Staging in an intercalation compound, with V₁, V₂, V₃, V₄, W and μ

Each gallery of an infinite layered host is empty or full, n = 0 or 1. The energy is the sum over i of w = V₁nᵢ₋₁nᵢ + V₂nᵢ₋₂nᵢ + V₃nᵢ₋₃nᵢ + V₄nᵢ₋₄nᵢ + Wnᵢ₋₂nᵢ₋₁nᵢ − μnᵢ. Bound the least energy per gallery, E₀, over all sequences, for (V₁, V₂, V₃, V₄, W, μ) = (3, −1, 2, 3, 1, 16), (2, −1, 2, 3, −1, 8) and (3, 1, 1, 2, 2, 8).

A sequence is a walk v → v′ on 16 states, the last four symbols, and w(x) is the cost of appending x. For any function u, u(v′) − u(v) telescopes, so E₀ ≥ min [w + u(v′) − u(v)] over all steps. Any cycle's mean cost is an upper bound, and the best u reaches the minimum mean cycle.

For (3, −1, 2, 3, 1, 16), no step is cheaper than appending 1 to 0010, so E₀ ≥ −1 − 16 = −17. Howard's policy iteration chooses one step p from each state, at first the cheapest. It keeps the best cycle, reroutes the states that miss it, and solves u(v) = w − (cycle mean) + u(v′) along p. The next round takes the steps of least w + u(v′). The table gives each round's p, after rerouting, and its u.

v | w(0) | w(1) | p₁ | u₁ | p₂ | u₂
0000 | 0 | −16 | 1 | −21 | 1 | −89/7
0001 | 0 | −13 | 1 | −13 | 1 | −5
0010 | 0 | −17 | 1 | −17 | 1 | −61/7
0011 | 0 | −13 | 1 | −8 | 1 | −2/7
0100 | 0 | −14 | 1 | −16 | 1 | −54/7
0101 | 0 | −11 | 1 | −8 | 1 | 0
0110 | 0 | −15 | 1 | −12 | 1 | −29/7
0111 | 0 | −11 | 1 | −3 | 1 | 31/7
1000 | 0 | −13 | 1 | −18 | 1 | −68/7
1001 | 0 | −10 | 1 | −10 | 1 | −2
1010 | 0 | −14 | 1 | −14 | 1 | −40/7
1011 | 0 | −10 | 1 | −5 | 1 | 19/7
1100 | 0 | −11 | 1 | −13 | 1 | −33/7
1101 | 0 | −8 | 1 | −5 | 0 | 18/7
1110 | 0 | −12 | 1 | −9 | 1 | −8/7
1111 | 0 | −8 | 1 | 0 | 0 | 50/7

Gaps are relative to the full range of the energy per gallery, from the minimum to the maximum mean cycle, 58/7.
Round 1: repeating (1) gives E₀ ≤ −8. A worst step, 1101 → 1010, gives E₀ ≥ −14 + 5 = −9, a gap of 12%.
Round 2: repeating (1110101) gives E₀ ≤ −58/7. Take u = u₂. Then no excess Δ = w + u(v′) − u(v) + 58/7 is negative:

v | u | Δ(0) | Δ(1)
0000 | −89/7 | 58/7 | 0
0001 | −5 | 32/7 | 0
0010 | −61/7 | 65/7 | 0
0011 | −2/7 | 31/7 | 0
0100 | −54/7 | 44/7 | 0
0101 | 0 | 18/7 | 0
0110 | −29/7 | 54/7 | 0
0111 | 31/7 | 19/7 | 0
1000 | −68/7 | 37/7 | 0
1001 | −2 | 11/7 | 0
1010 | −40/7 | 44/7 | 0
1011 | 19/7 | 10/7 | 0
1100 | −33/7 | 23/7 | 0
1101 | 18/7 | 0 | 3/7
1110 | −8/7 | 33/7 | 0
1111 | 50/7 | 0 | 2/7

Δ vanishes along 1111 → 1110 → 1101 → 1010 → 0101 → 1011 → 0111 → 1111, which repeats (0101111), with spacings 2, 2, 1, 1 and 1, so E₀ = (3V₁ + 4V₂ + 3V₃ + 3V₄ + 2W − 5μ)/7 = −58/7. No other cycle ties. A cheapest fault, …(0101111) 1 (0101111)…, pays 2/7 on 1111 → 1111. Now vary μ alone. As E₀ is concave, certificates at the crossings and limits (not shown) prove the whole table.

a ground state | E₀ | range
(0) | 0 | μ ≤ −1/2
(0000101) | (−1 − 2μ)/7 | −1/2 ≤ μ ≤ 3
(00101) | (1 − 2μ)/5 | 3 ≤ μ ≤ 27/4
(00101101) | (7 − 4μ)/8 | 27/4 ≤ μ ≤ 29/4
(01011) | (8 − 3μ)/5 | 29/4 ≤ μ ≤ 27/2
(0101111) | (22 − 5μ)/7 | 27/2 ≤ μ ≤ 17
(1) | 8 − μ | μ ≥ 17

For (2, −1, 2, 3, −1, 8), no step is cheaper than appending 1 to 0010, so E₀ ≥ −1 − 8 = −9.

v | w(0) | w(1) | p₁ | u₁ | p₂ | u₂ | p₃ | u₃
0000 | 0 | −8 | 1 | −16 | 1 | −31/7 | 1 | −31/7
0001 | 0 | −6 | 1 | −11 | 1 | 0 | 1 | 0
0010 | 0 | −9 | 1 | −12 | 1 | −3/7 | 1 | −3/7
0011 | 0 | −8 | 1 | −8 | 1 | 17/7 | 1 | 17/7
0100 | 0 | −6 | 1 | −11 | 1 | 5/7 | 1 | 4/7
0101 | 0 | −4 | 1 | −6 | 1 | 5 | 1 | 5
0110 | 0 | −7 | 1 | −7 | 1 | 19/7 | 1 | 19/7
0111 | 0 | −6 | 1 | −3 | 1 | 48/7 | 1 | 48/7
1000 | 0 | −5 | 1 | −13 | 1 | −10/7 | 1 | −10/7
1001 | 0 | −3 | 1 | −8 | 0 | 22/7 | 1 | 3
1010 | 0 | −6 | 1 | −9 | 1 | 18/7 | 1 | 18/7
1011 | 0 | −5 | 1 | −5 | 1 | 38/7 | 1 | 38/7
1100 | 0 | −3 | 1 | −8 | 0 | 15/7 | 0 | 15/7
1101 | 0 | −1 | 1 | −3 | 0 | 43/7 | 0 | 43/7
1110 | 0 | −4 | 1 | −4 | 0 | 40/7 | 0 | 40/7
1111 | 0 | −3 | 1 | 0 | 0 | 65/7 | 0 | 65/7

Gaps are relative to the full range, 25/7.
Round 1: repeating (1) gives E₀ ≤ −3. The worst step, 1101 → 1010, gives E₀ ≥ −9 + 3 = −6, a gap of 84%.
Round 2: repeating (1110001) gives E₀ ≤ −25/7. The worst step, 1001 → 0011, gives E₀ ≥ −3 + 17/7 − 22/7 = −26/7, a gap of 4.0%.
Round 3: repeating (1110001) gives E₀ ≤ −25/7. Take u = u₃. Then no excess Δ = w + u(v′) − u(v) + 25/7 is negative:

v | u | Δ(0) | Δ(1)
0000 | −31/7 | 25/7 | 0
0001 | 0 | 22/7 | 0
0010 | −3/7 | 32/7 | 0
0011 | 17/7 | 27/7 | 0
0100 | 4/7 | 11/7 | 0
0101 | 5 | 8/7 | 0
0110 | 19/7 | 3 | 0
0111 | 48/7 | 17/7 | 0
1000 | −10/7 | 4/7 | 0
1001 | 3 | 1/7 | 0
1010 | 18/7 | 11/7 | 0
1011 | 38/7 | 6/7 | 0
1100 | 15/7 | 0 | 10/7
1101 | 43/7 | 0 | 13/7
1110 | 40/7 | 0 | 0
1111 | 65/7 | 0 | 4/7

Δ vanishes along 1111 → 1110 → 1100 → 1000 → 0001 → 0011 → 0111 → 1111, which repeats (0001111), with spacings 4, 1, 1 and 1, so E₀ = (3V₁ + 2V₂ + V₃ + V₄ + 2W − 4μ)/7 = −25/7. Other cycles, such as (0101111), have no excess either. In all, 12 steps on 11 states lie on such cycles. The largest eigenvalue of their adjacency matrix is the root 1.1041 of x⁷ − 2, whose logarithm, 0.099, is the residual entropy per gallery. Now vary μ alone.

a ground state | E₀ | range
(0) | 0 | μ ≤ −1/2
(0000101) | (−1 − 2μ)/7 | −1/2 ≤ μ ≤ 3
(00001111) | (1 − μ)/2 | 3 ≤ μ ≤ 7
(0001111) | (7 − 4μ)/7 | 7 ≤ μ ≤ 8
(0101111) | (15 − 5μ)/7 | 8 ≤ μ ≤ 10
(1) | 5 − μ | μ ≥ 10

For (3, 1, 1, 2, 2, 8), no step is cheaper than appending 1 to 0000, so E₀ ≥ −8.

v | w(0) | w(1) | p₁ | u₁ | p₂ | u₂ | p₃ | u₃
0000 | 0 | −8 | 1 | −2/3 | 1 | −6 | 1 | −6
0001 | 0 | −5 | 1 | 14/3 | 0 | −1 | 0 | −1
0010 | 0 | −7 | 1 | −3 | 1 | −4 | 1 | −4
0011 | 0 | −2 | 1 | 7 | 0 | 1 | 0 | 1
0100 | 0 | −7 | 1 | 7/3 | 1 | −5 | 1 | −5
0101 | 0 | −4 | 1 | 4/3 | 1 | 0 | 1 | 0
0110 | 0 | −6 | 1 | 0 | 1 | −2 | 1 | −2
0111 | 0 | −1 | 1 | 19/3 | 0 | 3 | 0 | 3
1000 | 0 | −6 | 1 | 4/3 | 1 | −4 | 1 | −4
1001 | 0 | −3 | 1 | 20/3 | 0 | −1 | 0 | −1
1010 | 0 | −5 | 1 | −1 | 1 | −2 | 1 | −2
1011 | 0 | 0 | 0 | 8/3 | 0 | 1 | 0 | 1
1100 | 0 | −5 | 1 | 13/3 | 0 | −1 | 1 | −3
1101 | 0 | −2 | 1 | 10/3 | 0 | 1 | 0 | 1
1110 | 0 | −4 | 1 | 2 | 1 | 0 | 1 | 0
1111 | 0 | 1 | 0 | 14/3 | 0 | 3 | 0 | 3

Gaps are relative to the full range, 4.
Round 1: repeating (110) gives E₀ ≤ −8/3. The worst step, 1001 → 0010, gives E₀ ≥ −3 − 20/3 = −29/3, a gap of 175%.
Round 2: repeating (10101) gives E₀ ≤ −3. The worst step, 1100 → 1001, gives E₀ ≥ −5 − 1 + 1 = −5, a gap of 50%.
Round 3: repeating (10101) gives E₀ ≤ −3. Take u = u₃. Then no excess Δ = w + u(v′) − u(v) + 3 is negative:

v | u | Δ(0) | Δ(1)
0000 | −6 | 3 | 0
0001 | −1 | 0 | 0
0010 | −4 | 2 | 0
0011 | 1 | 0 | 3
0100 | −5 | 4 | 0
0101 | 0 | 1 | 0
0110 | −2 | 2 | 0
0111 | 3 | 0 | 2
1000 | −4 | 1 | 0
1001 | −1 | 0 | 2
1010 | −2 | 0 | 0
1011 | 1 | 0 | 5
1100 | −3 | 2 | 0
1101 | 1 | 0 | 1
1110 | 0 | 0 | 0
1111 | 3 | 0 | 4

Δ vanishes along 1011 → 0110 → 1101 → 1010 → 0101 → 1011, which repeats (01011), with spacings 2, 2 and 1, so E₀ = (V₁ + 2V₂ + 2V₃ + V₄ − 3μ)/5 = −3. Other cycles, such as (00101101), have no excess either. In all, 9 steps on 8 states lie on such cycles. The largest eigenvalue of their adjacency matrix is the root 1.1148 of x⁸ − x³ − 1, whose logarithm, 0.109, is the residual entropy per gallery. Now vary V₃ alone.

a ground state | E₀ | range
(1) | V₃ | V₃ ≤ −10
(011) | (2V₃ − 10)/3 | −10 ≤ V₃ ≤ −1/4
(01011) | (2V₃ − 17)/5 | −1/4 ≤ V₃ ≤ 1
(00101101) | (3V₃ − 27)/8 | 1 ≤ V₃ ≤ 15/7
(00101) | (V₃ − 15)/5 | 15/7 ≤ V₃ ≤ 5/2
(01) | −5/2 | V₃ ≥ 5/2